Five protons and five neutrons in the 0h11/2 shell with pairing and a hexadecapole force: bounds on the lowest T = 0 level

Five protons and five neutrons occupy one j = 11/2 orbit, a finite basis of 24 states. In MeV,
H = −1.5 n₀ − 0.72 n₁ − 0.27 n₂ + 0.18 n₃ + 0.43 n₄ + 0.39 n₅ + 0.09 n₆ − 0.28 n₇ − 0.4 n₈ − 0.06 n₉ + 0.48 n₁₀ − 0.18 n₁₁,
where n_J counts the pairs of angular momentum J = 0, …, 11 (isospin 1 for even J, 0 for odd). The pair energies are those of a hexadecapole–hexadecapole attraction, rounded, with a further 0.5 MeV of attraction for J = 0. Bound E, the lowest of the 7,334 levels with isospin T = 0 and any total spin I.

Bounds are rounded outwards (lower ones down, upper ones up), and the certificate's collected terms down. Gaps and percentages come from the printed numbers.

⟨H⟩ depends only on the mean n_J ≥ 0, so minimizing it under any conditions that every state obeys bounds E from below. There are 10·9/2 = 45 pairs, so E ≥ 45·(−1.5) = −67.5. Written as a sum over pairs, T² fixes Y = n₀ + n₂ + n₄ + n₆ + n₈ + n₁₀ at T(T + 1)/2 + 3·10·8/8 = 30. These sum rules give −55.80, at n₀ = 30 and n₁ = 15.

The square of the rank-k multipole operator (k = 1, …, 11) can't be negative. Recoupled into pairs, it is G_k = 10 + 2 Σ R_k(J) n_J ≥ 0, with R_k(J) = −12(−1)^J{11/2 11/2 J; 11/2 11/2 k} (a 6j symbol). The isovector one (k ≥ 1) is G′_k = 30 + 2 (Σ_(J even) − 3 Σ_(J odd)) R_k(J) n_J ≥ 0. The SO(5) quasi-spin Casimir gives n₀ = [(10 − v)(20 − v)/4 + t(t + 1)]/12 at seniority v and reduced isospin t. State counting allows (v, t) = (2, 0), (4, 1), (6, 2), (6, 0), (8, 1) and (10, 0), with n₀ = 3, 13/6, 5/3, 7/6, 2/3 and 0, so n₀ ≤ 3.

Of these 23 inequalities the minimum violates ten. Each step imposes the violated one that raises the bound most. Only the closest runners-up are named, and bounds come from the unrounded minima.
1. Imposing n₀ ≤ 3 gives E ≥ −26.10, at n₀ = 3, n₁ = 15 and n₈ = 27. In its place, G₃ (which was −75) would give −26.58, G₅ (which was −67) would give −27.80 and G₇ (which was −57) would give −31.73.
2. G₃ = 10 − (6006 n₀ + 4998 n₁ + 3198 n₂ + 1006 n₃ − 1058 n₄ − 2450 n₅ − 2730 n₆ − 1722 n₇ + 294 n₈ + 2358 n₉ + 2574 n₁₀ − 2178 n₁₁)/3003 is −23.6 there. Imposing G₃ ≥ 0 gives E ≥ −21.46, at n₀ = 3, n₁ = 89/20, n₇ = 211/20 and n₈ = 27. In its place, G′₁₁ (which was −52) would give −21.54, G′₂ (which was −74) would give −22.29 and G₁ (which was −25) would give −22.42.
3. G₇ = 10 − (461890 n₀ + 100130 n₁ − 204782 n₂ − 132430 n₃ + 127585 n₄ + 135185 n₅ − 114855 n₆ − 107031 n₇ + 182055 n₈ − 102985 n₉ + 27775 n₁₀ − 3025 n₁₁)/230945 is −14.3 there. Imposing G₇ ≥ 0 gives E ≥ −19.24, at n₀ = 3, n₁ ≈ 1.45, n₂ ≈ 6.94, n₇ ≈ 13.55 and n₈ ≈ 20.06. In its place, G₂ (which was −13) would give −21.07.
4. G₁ = 10 − (286 n₀ + 278 n₁ + 262 n₂ + 238 n₃ + 206 n₄ + 166 n₅ + 118 n₆ + 62 n₇ − 2 n₈ − 74 n₉ − 154 n₁₀ − 242 n₁₁)/143 is −17.1 there. Imposing G₁ ≥ 0 gives E ≥ −17.76, at n₀ = 3, n₁ ≈ 1.06, n₂ ≈ 9.40, n₇ ≈ 4.02, n₈ ≈ 17.60 and n₁₁ ≈ 9.92. In its place, G′₈ (which was −13) would give −18.34.
5. G′₁ = 30 − (286 n₀ − 834 n₁ + 262 n₂ − 714 n₃ + 206 n₄ − 498 n₅ + 118 n₆ − 186 n₇ − 2 n₈ + 222 n₉ − 154 n₁₀ + 726 n₁₁)/143 is −31.9 there. Imposing G′₁ ≥ 0 gives E ≥ −16.56, at n₀ ≈ 1.60, n₂ ≈ 6.61, n₇ ≈ 9.59, n₈ ≈ 21.79 and n₁₁ ≈ 5.41. In its place, G₁₁ (which was −5.6) would give −16.98.
6. G₆ = 10 + (4862 n₀ + 2006 n₁ − 1258 n₂ − 2210 n₃ − 425 n₄ + 1651 n₅ + 1203 n₆ − 1209 n₇ − 1335 n₈ + 1885 n₉ − 803 n₁₀ + 121 n₁₁)/2431 is −6.69 there. Imposing G₆ ≥ 0 gives E ≥ −15.96, at n₀ ≈ 1.98, n₂ ≈ 6.00, n₆ ≈ 0.423, n₇ ≈ 6.74, n₈ ≈ 21.60, n₉ ≈ 5.15 and n₁₁ ≈ 3.11. In its place, G′₈ (which was −6.8) would give −16.26.
7. G₂ = 10 + (10010 n₀ + 9170 n₁ + 7562 n₂ + 5330 n₃ + 2690 n₄ − 70 n₅ − 2590 n₆ − 4438 n₇ − 5110 n₈ − 4030 n₉ − 550 n₁₀ + 6050 n₁₁)/5005 is −5.61 there. Imposing G₂ ≥ 0 gives E ≥ −15.84, at n₀ ≈ 1.50, n₁ ≈ 1.19, n₂ ≈ 6.37, n₆ ≈ 0.766, n₇ ≈ 5.34, n₈ ≈ 21.37, n₉ ≈ 4.01 and n₁₁ ≈ 4.46. In its place, G′₈ (which was −1.4) would give −15.89.
Now all 23 hold, and n₀ ≤ 3 is no longer tight. For a certificate, subtract the conditions with rounded multipliers, collect terms, and give all 45 pairs the lowest coefficient:
H ≥ H − 0.02672 G₃ − 0.5126 G₇ − 0.3329 G₁ − 0.07774 G′₁ − 0.1326 G₆ − 0.02017 G₂ − 0.5002 (Y − 30)
≥ 2.4239 − 0.4059 n₀ − 0.4059 n₁ − 0.4058 n₂ + 0.1599 n₃ + 0.8074 n₄ + 0.6941 n₅ − 0.4058 n₆ − 0.4059 n₇ − 0.4059 n₈ − 0.4058 n₉ − 0.3319 n₁₀ − 0.4058 n₁₁
≥ 2.4239 − 45·0.4059 ≥ −15.85. The unrounded certificate, which isn't printed, proves the stronger −15.84.
Leaving out one group at a time, the linear program falls to −20.60 without the odd-rank G_k, to −16.61 without the G′_k and to −16.23 without the even-rank G_k, and can spare seniority.

Trial states in this sector bound E from above. The best T = 0 vector in 28,160 determinants (9 s), with n_J ≈ 1.50, 1.23, 3.39, 0.87, 2.13, 1.07, 5.37, 3.62, 13.78, 3.42, 3.83, 4.79, gives E ≤ −7.82. The best vector's excess of 8.03 MeV over −15.85 comes from the certificate's terms (multiplier times value in the unrounded state), led by 1.2133·2.13 for n₄ (32%), 0.5126·2.79 for G₇ (18%), 1.1·1.07 for n₅ (15%), 0.1326·6.73 for G₆ (11%) and 0.07774·7.95 for G′₁ (8%).

For O of the form a†a†a† (T1) or a†a†a (T2), the three-body terms of O†O + OO† ≥ 0 cancel, which leaves 61 matrix conditions on the n_J, of size ≤ 12. Step 7 violates 38, above all T2 at rank 9/2 and isospin 1/2. That one implies 42 n₀ + 15 n₁ − 17 n₂ + 4 n₃ + 33 n₄ + 40 n₅ + 38 n₆ + 2 n₇ − 22 n₈ + 3 n₉ − 11 n₁₀ + 29 n₁₁ ≥ 0, where step 7 has −316, and this cut alone gives −15.33. With all 61, a minimum (uncertified) has n_J ≈ 2.25, 1.40, 3.86, 0.69, 0.51, 0.60, 5.32, 3.85, 15.82, 3.42, 2.24, 5.04.
conditions | E ≥ | gap | time
sum rules | −55.80 | 525% | <1 ms
linear program | −15.84 | 88% | 5 ms
+ T1 | −14.30 | 71% | 40 ms
+ T2 | −11.81 | 44% | 0.1 s
Gaps to the upper bound are shares of the 9.14 MeV of binding below 1.32, the mean energy of all T = 0 states. So −11.81 ≤ E ≤ −7.82 MeV, with the lower bound from the T2 row, whose own certificate isn't printed.

For 10 nucleons, each isospin has its own value of Y, and so its own two lower bounds and upper bound:
T | levels | linear program | + T1, T2 | E ≤
0 | 7,334 | −15.84 | −11.81 | −7.82
1 | 12,542 | −15.30 | −11.59 | −9.16
2 | 6,594 | −14.16 | −9.93 | −5.04
3 | 1,532 | −12.11 | −7.43 | −3.60
4 | 152 | −6.48 | −4.02 | 0.50
5 | 6 | −0.89 | 0.76 | 2.15
The best trial state has T = 1, but these figures don't exclude T = 0 or 2 as the lowest.